Temple and Schur bounds for Fe₄ as a sulfide-bridged cubane

Sites 1, 2 are Fe²⁺ (s = 2); sites 3, 4 are Fe³⁺ (s = 5/2). H = Σ J Sᵢ·Sⱼ over 6 bonds (model values, cm⁻¹):
J = 250 on 1–3
J = 200 on 1–4, 2–3, 2–4, 3–4
J = 100 on 1–2
Bound E(S), the lowest energy of total spin S, and find the ground state's spin.

Bounds are rounded outwards (lower ones down, upper ones up), and the squared elements w and the terms of Schur's sum are rounded up. Errors and differences come from the printed numbers.

With S(…) summing spins, H is H₀ = 100 S₁·S₂ + 200 S(1,2)·S₄ + 200 S(1,2,4)·S₃ plus V = 50 S₁·S₃. If S(1,2) and S(1,2,4) have spins a and b, H₀ has Kambe's levels ε = −50 a(a+1) + 100 S(S+1) − 2350. Also 50 S₁·S₃ ≥ −50×2×(5/2 + 1) = −350.

By Weyl, a sector's nth level is at least its nth ε − 350; ρ is this bound for n = 2. Its first Kambe state has ⟨H⟩ = η ≥ E, where each bond of V adds J × projection factors × the dot product of the groups it joins. V's squared elements w to other states follow from 6j symbols, and only nonzero ones are listed. Temple gives E ≥ η − Σw/(ρ − η) if η < ρ. The Schur complement gives E ≥ L if L < ρ and Σ w/(ε − 350 − L) ≤ η − L.

S = 0, 5 multiplets: (a, b) = (4, 5/2) at ε = −3350, (3, 5/2) at −2950, (2, 5/2) at −2650, (1, 5/2) at −2450, …
  η = −3350 + 50×(4/7)×(−35/4) = −3600, and ρ = −3300.
  To (3, 5/2) at −2950: w = 50²×20/7 < 7143
  Temple: E ≥ −3600 − 7143/300 ≥ −3623.9.
  Schur: L = −3622.2 works, as 7143/322.2 ≤ 22.17 ≤ 22.2.

S = 1, 13 multiplets: (a, b) = (4, 3/2) at ε = −3150, (4, 5/2) at −3150, (4, 7/2) at −3150, (3, 3/2) at −2750, …
  η = −3150 + 50×(−21/4) = −3412.5. The lowest ε is degenerate, so Weyl's E ≥ −3500 stands.

Diagonalization certifies −3614.4487 ≤ E(0) ≤ −3614.4486. Errors from that upper end, relative to η − E ≈ −3600 + 3614.4486 = 14.4486, with Schur and Ritz keeping the lowest Kambe states exactly:
  Weyl: ≥ −3700 (592%)
  Temple: ≥ −3623.9 (65%)
  1 state: ≥ −3622.2 (54%), ≤ −3600 (100%)
  2 states: ≥ −3614.69 (1.7%), ≤ −3613.89 (3.9%)
  3 states: ≥ −3614.4547 (0.042%), ≤ −3614.432 (0.11%)
Second-order perturbation theory, −3600 − 7143/400 ≈ −3617.9, is too low by 24% of η − E.

For other spins Weyl gives E(2) ≥ −3100 from (4, 3/2), E(3) ≥ −2500 from (4, 3/2), E(4) ≥ −1700 from (4, 3/2), and no less for the rest. So S = 0 is lowest, by between −3500 + 3614.4486 = 114.4486 and −3412.5 + 3614.4487 = 201.9487 cm⁻¹.